The quadrupole polarizability of a harmonic well with a Lorentzian bump, in three dimensions

One particle moves in the 3D continuum with H = −½∇² + V and V = r²/2 + 7/(r² + 2). The positive function ψ = (1 + r²/2) exp(−r²/2) solves Hψ = Eψ with E = 7/2, and so is the ground state. For W = r² P₂(cos θ), bound α = 2⟨Wψ|(H − E)⁻¹|Wψ⟩/⟨ψ|ψ⟩ from both sides, using only averages in ψ. Bounds are rounded outwards. Widths are taken from the printed bounds; other table entries, intermediate steps and diagnostics use unrounded values.

As an exception, percentages come from the printed numbers.

The density ψ² has ⟨r²⟩ = 273/110, ⟨r⁴⟩ = 405/44 and ⟨r⁶⟩ = 357/8. With u = rψ′/ψ, ⟨u²r²⟩ = 189/8, ⟨u²r⁴⟩ = 2457/16 and ⟨u²r⁶⟩ = 36855/32, and by parts ⟨2urᵏ⟩ = −(k + 3)⟨rᵏ⟩. The angular factor Y = P₂(cos θ) has mean square 1/5, and −r²∇²Y = 6Y.

For a trial response Fψ, the energy above E is ½⟨|∇F|²⟩, so Hylleraas's principle reads α ≥ ⟨4FW − |∇F|²⟩. With F = f(r)Y this is (1/5)⟨4fr² − f′² − 6f²/r²⟩. The best multiple of r² gives Kirkwood's α ≥ (1/5)×(405/22)²/(273/11) = 10935/4004 ≈ 2.731. Adding r⁴ gives the matrix [273/11, 2835/22; 2835/22, 3927/4] and source v = (405/22, 357/4), so f = 25245r²/29806 − 302r⁴/14903 and α ≥ (1/5)×(821661/59612) = 821661/298060 ≈ 2.7566.

From above, take any flow J that carries the induced charge, −∇·(ψ²J) = 2ψ²W. Then ⟨4FW − |∇F|²⟩ = ⟨|J|² − |J − ∇F|²⟩, so α ≤ ⟨|J|²⟩ (Thomson's principle), with no need for a gap. For J = aY r̂ + br∇Y, any a(r) fixes 6b = 2r³ + ra′ + (2 + 2u)a, and α ≤ (1/5)⟨a² + 6b²⟩. A purely angular flow gives α ≤ (2/15)⟨r⁶⟩ = 119/20 = 5.95. For a = cr, the bound is (1/30)[357/2 − 2×(810/11)c + Bc²], with B = 4×(189/8) − 15×(273/110) = 630/11. At c = 9/7 it is α ≤ 4303/1540 ≈ 2.795. Two terms have B = [630/11, 3213/11; 3213/11, 1974] and the source 4v, so a = 26301r/17759 − 680r³/17759 and α ≤ 984021/355180 ≈ 2.7705.

With n terms on each side (powers 2, 4, 6, 8, … in f, and one lower in a):
n | ms | α ≥ | α ≤ | width/α
1 | 2 | 2.731 | 2.795 | 2.3%
2 | 4 | 2.756 | 2.771 | 0.54%
3 | 10 | 2.7608 | 2.7648 | 0.14%
4 | 19 | 2.7617 | 2.7631 | 0.051%
6 | 47 | 2.76205 | 2.76226 | 0.0076%
8 | 89 | 2.762090 | 2.762130 | 0.0014%
12 | 250 | 2.7620958 | 2.7620982 | 8.7×10⁻⁵%

Before rounding, the width is exactly ⟨|J − ∇F|²⟩. The flow accounts for 51% of it at n = 1 and 59% at n = 2. Kirkwood's value, 10935/4004, is 1.1% too low. Read backwards with the last row, Unsöld's α ≤ 2⟨W²⟩/Δ limits the gap Δ from E to this channel's spectrum to at most 1.333.